Ground-space overlaps and the gap of a 5-state chain with a matrix-product ground state

On an infinite chain with the states |0⟩, |1⟩, |2⟩, |3⟩, |4⟩, Ω has amplitudes ⋯A(s₁)A(s₂)⋯, where
A(0) = [[1,0,0], [0,−1,0], [0,0,1]]
A(1) = [[0,2,0], [0,0,1], [−1,0,0]]
A(2) = [[0,0,1], [−1,0,0], [0,2,0]]
A(3) = [[1,0,0], [0,1,0], [0,0,1]]
A(4) = [[1,0,0], [0,2,0], [0,0,−1]]
In H = Σhᵢ, each h projects 2 adjacent sites on the kernel of their density matrix in Ω. Bound the bulk gap Δ.

All bounds are rounded outwards (lower ones down, upper ones up). Percentages come from the printed bounds.

The entries of A(s₁)A(s₂) give the 2-site states that occur in Ω:
(1,1): |00⟩ + |03⟩ + |04⟩ − 2|12⟩ − |21⟩ + |30⟩ + |33⟩ + |34⟩ + |40⟩ + |43⟩ + |44⟩
(1,2): 2|01⟩ − 2|10⟩ + 2|13⟩ + 4|14⟩ + 2|22⟩ + 2|31⟩ + 2|41⟩
(1,3): |02⟩ + 2|11⟩ + |20⟩ + |23⟩ − |24⟩ + |32⟩ + |42⟩
(2,1): |02⟩ − |11⟩ − |20⟩ − |23⟩ − |24⟩ − |32⟩ − 2|42⟩
(2,2): |00⟩ − |03⟩ − 2|04⟩ + 2|12⟩ − 2|21⟩ − |30⟩ + |33⟩ + 2|34⟩ − 2|40⟩ + 2|43⟩ + 4|44⟩
(2,3): −|01⟩ + |10⟩ + |13⟩ − |14⟩ − |22⟩ + |31⟩ + 2|41⟩
(3,1): −|01⟩ − |10⟩ − |13⟩ − |14⟩ − 2|22⟩ − |31⟩ + |41⟩
(3,2): 2|02⟩ − 2|11⟩ − 2|20⟩ + 2|23⟩ + 4|24⟩ + 2|32⟩ − 2|42⟩
(3,3): |00⟩ + |03⟩ − |04⟩ − |12⟩ + 2|21⟩ + |30⟩ + |33⟩ − |34⟩ − |40⟩ − |43⟩ + |44⟩
They span 9 of 25 dimensions. Products of length 2 span all 3×3 matrices and 3 sites have exactly 9 zero-energy states. So on any longer stretch those differ only by their end indices, and Ω is the infinite chain's only one.

Lower bounds. Let εₘ be the least nonzero level of m consecutive terms with open ends. Terms more than 1 apart commute, so their products are ≥ 0, and ‖h‖ ≤ 1. Squaring the block and adding its translates, as Knabe did, then gives Δ ≥ (mεₘ − 1)/(m − 1), which no length below makes positive. A semidefinite program also finds a γ for which H² − γH splits into positive m-term pieces and positive distant products, so Δ ≥ γ.
m | largest matrix | εₘ ≥ | unknowns in the program | γ | seconds
2 | 47 | 0.0642 | 56 | fails (≈ −0.71) | 0.07
3 | 219 | 0.0933 | 2322 | 0.0484 | 8

The transfer map E(X) = ΣA(s)XA(s)ᵀ is [[3,4,1], [1,6,1], [1,4,3]] on X₁₁,X₂₂,X₃₃ and [[2,2,−1], [−2,−2,−1], [−2,2,1]] on X₁₂,X₂₃,X₃₁ (likewise transposed). From (x − 2)²(x − 8)(x³ − x² − 16)² = 0 its top eigenvalue is λ = 8, with left eigenvector L = diag(1, 4, 1) and right R = diag(1, 1, 1). The next in modulus is 2.901, so the correlation length is 0.986.

Inner products of n-site ground states are entries of Eⁿ, here block by block:
E²: [[14,40,10], [10,44,10], [10,40,14]]; [[2,−2,−5], [2,−2,3], [−10,−6,1]]
E³: [[92,336,84], [84,344,84], [84,336,92]]; [[18,−2,−5], [2,14,3], [−10,−6,17]]
They fix δ = ‖G_XY G_YZ − G_XYZ‖, where G projects on the zero-energy states of adjacent stretches X, Y, Z. Following Fannes, Nachtergaele and Werner, cover the chain by blocks XY of m terms, s = |X| = |Z| sites apart. Each is at least εₘ(1 − G), and those projectors add up to an operator with gap at least 1 − 2δ. Averaging over the s placements gives Δ ≥ (s/m)εₘ(1 − 2δ):
2+1+2 sites: δ ≤ 0.738, no bound
2+2+2 sites: δ ≤ 0.211, Δ ≥ (2/3)·0.0933·0.578 ≥ 0.0359
Nachtergaele's martingale method instead sorts an excitation by the leftmost site Z at which it leaves the ground space. If YZ has n sites and m terms, X is infinite and δ√n < 1, then Δ ≥ εₘ(1 − δ√n)²/m:
∞+2+1 sites: δ ≤ 0.275, δ√3 ≤ 0.477, Δ ≥ 0.0642·0.523²/2 ≥ 0.00878
∞+3+1 sites: δ ≤ 0.0667, δ√4 ≤ 0.134, Δ ≥ 0.0933·0.866²/3 ≥ 0.0233

One site has density matrix [[6,0,0,−2,−8], [0,9,0,0,0], [0,0,9,0,0], [−2,0,0,6,8], [−8,0,0,8,18]]/48. A single mode Σₓe^(ikx)(Oₓ − ⟨O⟩)Ω is orthogonal to Ω, so Δ is at most its energy f/S, where f and S are the Fourier sums over all x of ⟨O₀†HOₓ⟩ and of the connected Cₓ = ⟨O₀†Oₓ⟩. The 9 best distinct bounds from the |s⟩⟨t|, with k the best multiple of π/2 or π/3 for each O:
O | ⟨O⟩ | C₀, C₁, C₂ | f | k | S | Δ ≤
|1⟩⟨0| | 0 | 1/8, −7/384, −19/3072 | 0.1039 − 0.04110 cos k | π/3 | 0.1114 | 0.749
|1⟩⟨1| | 3/16 | 39/256, −1/256, −1/1024 | 0.166 − 0.0189 cos k | 0 | 109/768 | 1.04
|1⟩⟨2| | 0 | 3/16, −1/24, −1/96 | 0.1774 − 0.06892 cos k | 2π/3 | 0.2501 | 0.848
|1⟩⟨3| | 0 | 1/8, 3/128, −1/1024 | 0.1039 + 0.01251 cos k | 0 | 227/1296 | 0.665
|1⟩⟨4| | 0 | 3/8, −1/384, −37/3072 | 429731/1534080 − (270913/4602240) cos k | 0 | 151/432 | 0.634
|4⟩⟨0| | −1/6 | 7/72, 11/576, 11/2304 | 0.104 + 0.00605 cos k | 0 | 4/27 | 0.743
|4⟩⟨1| | 0 | 3/16, −1/384, −37/3072 | 0.16633 + 0.0024740 cos k | π/2 | 0.21188 | 0.786
|4⟩⟨3| | 1/6 | 7/72, 11/576, 11/2304 | 0.104 − 0.00376 cos k | 0 | 4/27 | 0.677
|4⟩⟨4| | 3/8 | 15/64, 1/32, 1/128 | 0.291 + 0.0116 cos k | 0 | 61/192 | 0.953
Optimizing a plane wave of one tensor that replaces the A's on 1, 2, 3 sites (36, 180, 900 parameters, 7 s) gives Δ ≤ 0.205, 0.147, 0.139 at k = 5π/8, 0, 0.

So 0.0484 ≤ Δ ≤ 0.139, a width of 65% of the upper bound. Overlapping blocks reach 26% of the upper bound, and the martingale method 17%.